Is there a gap in a chain that penalizes one entangled pair state?

Each site of an infinite chain has the states |0⟩, |1⟩, |2⟩, and H = Σhᵢ, where hᵢ acts on 2 consecutive sites as P₁ + P₂, with orthogonal projectors on
P₁: 3|01⟩ + |12⟩ + |20⟩
P₂: the span of |10⟩, |22⟩
Bound Δ, the infimum of the positive spectrum over all finite defects and domain walls between zero-energy states.

Lower bounds on the levels εₘ are rounded down.

Up to period 3, the repeating patterns on which no term acts are 0 and 1.

On 3 sites, h₁+h₂ splits the strings on which it acts into connected classes:
001 012 020 122 202 (and 1 more with this spectrum): [[9,3,3,0,0], [3,10,1,3,3], [3,1,1,0,0], [0,3,0,12,1], [0,3,0,1,1]]/11, characteristic polynomial x²(x − 1)(121x² − 242x + 101), eigenvalues 0 (×2), (11 − 2√5)/11, 1, (11 + 2√5)/11
010 101 112 120 200: [[20,0,0,3,3], [0,20,3,3,0], [0,3,1,1,0], [3,3,1,2,1], [3,0,0,1,1]]/11, characteristic polynomial x(11x² − 21x + 1)(11x² − 23x + 3), eigenvalues 0, (21 − √397)/22, (23 − √397)/22, (21 + √397)/22, (23 + √397)/22
022 (and 5 more with this spectrum): 1
222: 2

Lower bounds. Let εₘ be the least nonzero level of m consecutive terms with open ends. Terms more than 1 apart commute, so their products are ≥ 0, and ‖h‖ ≤ 1. Squaring the block and adding its translates, as Knabe did, then gives Δ ≥ (mεₘ − 1)/(m − 1), which no length below makes positive. A semidefinite program also looks for a γ for which H² − γH splits into positive m-term pieces and positive distant products, so Δ ≥ γ.
m | largest matrix | εₘ ≥ | in the class of | unknowns in the program | γ | seconds
2 | 5 | 0.0488 | 010 | 3 | fails (≈ −0.90) | 0.02
3 | 15 | 0.0105 | 0010 | 29 | fails (≈ −0.25) | 0.05
4 | 29 | 0.00537 | 00010 | 245 | fails (≈ −0.076) | 0.2
5 | 87 | 0.00109 | 000010 | – | not run | 0.09
6 | 181 | 0.000560 | 0000010 | – | not run | 0.3

Upper bounds. H maps a finite defect in such patterns only to other shapes and positions of it, and any positive level among these is at least Δ (z is the Bloch phase per step, tried at ±1). A search of hundreds of defects for low levels gave these examples:
- …111 000… cannot move. On it H = 1.
- …111 2 000… and …111 01 000… form a closed class, which travels in steps of 1. On it 11H = [[2+z+z⁻¹,3+3z⁻¹], [3+3z,31]]. Its rank is 1 at z = −1, with null vector (1, 0), but 2 at z = 1. So a band rises continuously from zero, as about 0.065 times the squared change in wave number.

Hence Δ = 0, and no block of any length could give a positive bound.